A particle in a convex hexagon

The vertices are A(0, 0), B(3, 0), C(5, 1), D(5, 4), E(1, 4) and F(0, 2). Bound the lowest eigenvalue λ of the continuum −∇² with hard walls.

Bounds are rounded outwards (lower ones down, upper ones up), and mean energies are rounded up. Gaps and errors come from the printed bounds.

Each side has a linear function d that vanishes on it, and a point's distance from it is d/|∇d|.

side | function | length | value at (2, 2) | length/distance
AB | d₁ = y | 3 | 2 | 3/2
BC | d₂ = 2y + 3 − x | √5 | 5 | 1
CD | d₃ = 5 − x | 3 | 3 | 1
DE | d₄ = 4 − y | 4 | 2 | 2
EF | d₅ = 2x + 2 − y | √5 | 4 | 5/4
FA | d₆ = x | 2 | 2 | 1

The area is S = 18, the perimeter P = 16.472, and the last column adds up to Q = 7.7500. As d₁ + d₄ = 4, the inradius is R ≤ 4/(1 + 1) ≤ 2.000. With j = 2.4048255… the first zero of J₀, the classical inequalities for convex regions give:

name | inequality | bound
Hersch | λ ≥ (π/2R)² | 0.6168
Makai | λ ≥ (πP/4S)² | 0.5165
Faber–Krahn | λ ≥ πj²/S | 1.009
Pólya–Szegő | λ ≤ j²Q/2S | 1.245
Pólya | λ ≤ (πP/2S)² | 2.067

Next, |∇ψ|² = (∂yψ)² + (∂xψ)². The longest chords in these directions are 4×(0, 1) (between E and (1, 0)) and 5×(1, 0) (between F and (5, 2)). On a chord t×v, the squared derivative along v costs at least π²/t², so λ ≥ π²(1/16 + 1/25) ≥ 1.011.

Barta's bound is the infimum of −∇²φ/φ for a positive φ. With φ = d₁^0.8 d₂^0.2 d₃^0.9 d₄^0.9 d₅^0.2 d₆^0.8 that ratio is

0.16/d₁² + 0.8/d₂² + 0.09/d₃² + 0.09/d₄² + 0.8/d₅² + 0.16/d₆² − 0.64/(d₁d₂) + 1.44/(d₁d₄) + 0.32/(d₁d₅) − 0.36/(d₂d₃) + 0.72/(d₂d₄) + 0.32/(d₂d₅) + 0.32/(d₂d₆) + 0.72/(d₃d₅) + 1.44/(d₃d₆) − 0.36/(d₄d₅) − 0.64/(d₅d₆).

Exact Bernstein coefficients on 15 triangles show it to be at least 0.784. At (2.5, 2), where d = (2, 4.5, 2.5, 2, 5, 2.5), it is 0.7864. This bound is below Faber–Krahn's.

Crouzeix–Raviart elements prove λ₂ ≥ 2.35, so Temple's bound is mean − variance/(2.35 − mean). The trial states are d₁d₂d₃d₄d₅d₆ times a polynomial. The mean energy and variance below belong to the polynomial that is best for Temple, and Rayleigh's upper bound has its own.

degree | terms | mean | variance | Temple | Rayleigh | gap/Rayleigh | time
0 | 1 | 1.245 | 0.6244 | 0.679 | 1.245 | 45% | 6 ms
1 | 3 | 1.1834 | 0.536 | 0.723 | 1.146 | 37% | 7 ms
2 | 6 | 1.3201 | 0.511 | 0.823 | 1.120 | 27% | 9 ms
4 | 15 | 1.347 | 0.4303 | 0.917 | 1.103 | 17% | 20 ms
6 | 28 | 1.356 | 0.387 | 0.966 | 1.099 | 12% | 20 ms
8 | 45 | 1.3512 | 0.364 | 0.986 | 1.0965 | 10% | 40 ms

Lehmann–Goerisch with 686 quintic finite-element functions gives 1.095008 ≤ λ ≤ 1.095010. Measured from the latter, Temple's error at degree 8 is about 73 times Rayleigh's. At F, with 153.4°, ψ grows as r^1.17, but these polynomials as r².